Quantum Max Cut on an open chain of 11, with weights

On 11 qubits, hᵢⱼ = (1 − SWAPᵢⱼ)/2 projects on a singlet. Bound the top eigenvalue λ of Σ w hᵢⱼ over the 10 edges:
w = 3 on 10–11
w = 2 on 3–4, 4–5, 5–6, 6–7, 7–8, 8–9, 9–10
w = 1 on 1–2, 2–3

Bounds are rounded outwards (lower ones down, upper ones up). Percentages come from the printed bounds, and the share of λ that the matching achieves is rounded down.

Any state's score bounds λ from below. A maximum cut, {1,3,5,7,9,11} | {2,4,6,8,10}, takes every edge, and scores 19/2 as a product state. Singlets on the matching 1–2, 3–4, 6–7, 8–9, 10–11 leave 1/4 on the other edges, and score 10 + 9/4 = 12.25.

From above, a star of d edges has Σh ≤ (d+1)/2, so the positive parts of 2⟨h⟩ − 1 form a fractional matching. Its dual, yᵢ + yⱼ ≥ w with y = 3 on {10}, 2 on {4,6,8} and 1 on {2} (0 elsewhere), gives λ ≤ (19 + 10)/2 = 14.5.

Squares of Hermitian operators are nonnegative, and expand by h² = h and {hᵢⱼ, hᵢₖ} = (hᵢⱼ + hᵢₖ − hⱼₖ)/2.
  (3 − 2(h₁,₂ + h₂,₃))² = 9 − 6(h₁,₂ + h₂,₃) − 2h₁,₃, weight 7
  (3 − 2(h₃,₄ + h₄,₅))² = 9 − 6(h₃,₄ + h₄,₅) − 2h₃,₅, weight 14
  (3 − 2(h₅,₆ + h₆,₇))² = 9 − 6(h₅,₆ + h₆,₇) − 2h₅,₇, weight 14
  (3 − 2(h₇,₈ + h₈,₉))² = 9 − 6(h₇,₈ + h₈,₉) − 2h₇,₉, weight 14
  (9 − 4h₉,₁₀ − 7h₁₀,₁₁)² = 81 − 42h₉,₁₀ − 63h₁₀,₁₁ − 14h₉,₁₁, weight 2
The weighted sum is ≥ 0, with constant 7×9 + 14×9 + 14×9 + 14×9 + 2×81 = 603. Dropping non-edges, each coefficient of −h should reach 42w:
  1–2: 7×6 = 42
  2–3: 7×6 = 42
  3–4: 14×6 = 84
  4–5: 14×6 = 84
  5–6: 14×6 = 84
  6–7: 14×6 = 84
  7–8: 14×6 = 84
  8–9: 14×6 = 84
  9–10: 2×42 = 84
  10–11: 2×63 = 126
So λ ≤ 603/42 < 14.3572.

Diagonalization certifies 13.74567 ≤ λ ≤ 13.74568. Measured from the lower end, the stars are 5.5% off and these squares 4.4%. At level k of a hierarchy, a semidefinite program finds the best sum of squares of degree-k polynomials in Paulis or swaps:
  Pauli level 1 (55 moments): λ ≤ 19.0001, 38% off
  swap level 1 (1045 moments, 0.4 s): λ ≤ 13.8762, 0.95% off
  Pauli level 2 (1045 moments, 0.6 s): λ ≤ 13.7539, 0.060% off
  swap level 1 plus products of two edges (1892 moments, 2 s): λ ≤ 13.74622, 0.0040% off

Uncertified ⟨h⟩ at swap level 1 (in brackets, the top eigenstate): 0.89 (0.91) on 1–2, 0.54 (0.50) on 2–3, 0.79 (0.80) on 3–4, 0.66 (0.63) on 4–5, 0.71 (0.70) on 5–6, 0.72 (0.72) on 6–7, 0.65 (0.62) on 7–8, 0.79 (0.81) on 8–9, 0.50 (0.48) on 9–10, 0.93 (0.94) on 10–11. The relaxation puts 4.009 on the 10 pairs within {1…5}, where a total spin ≥ 1/2 allows (5 − 1)(5 + 3)/8 = 4. That constraint alone gains almost nothing.

By the printed squares alone, the matching achieves 12.25/14.3572 ≥ 85.3% of λ.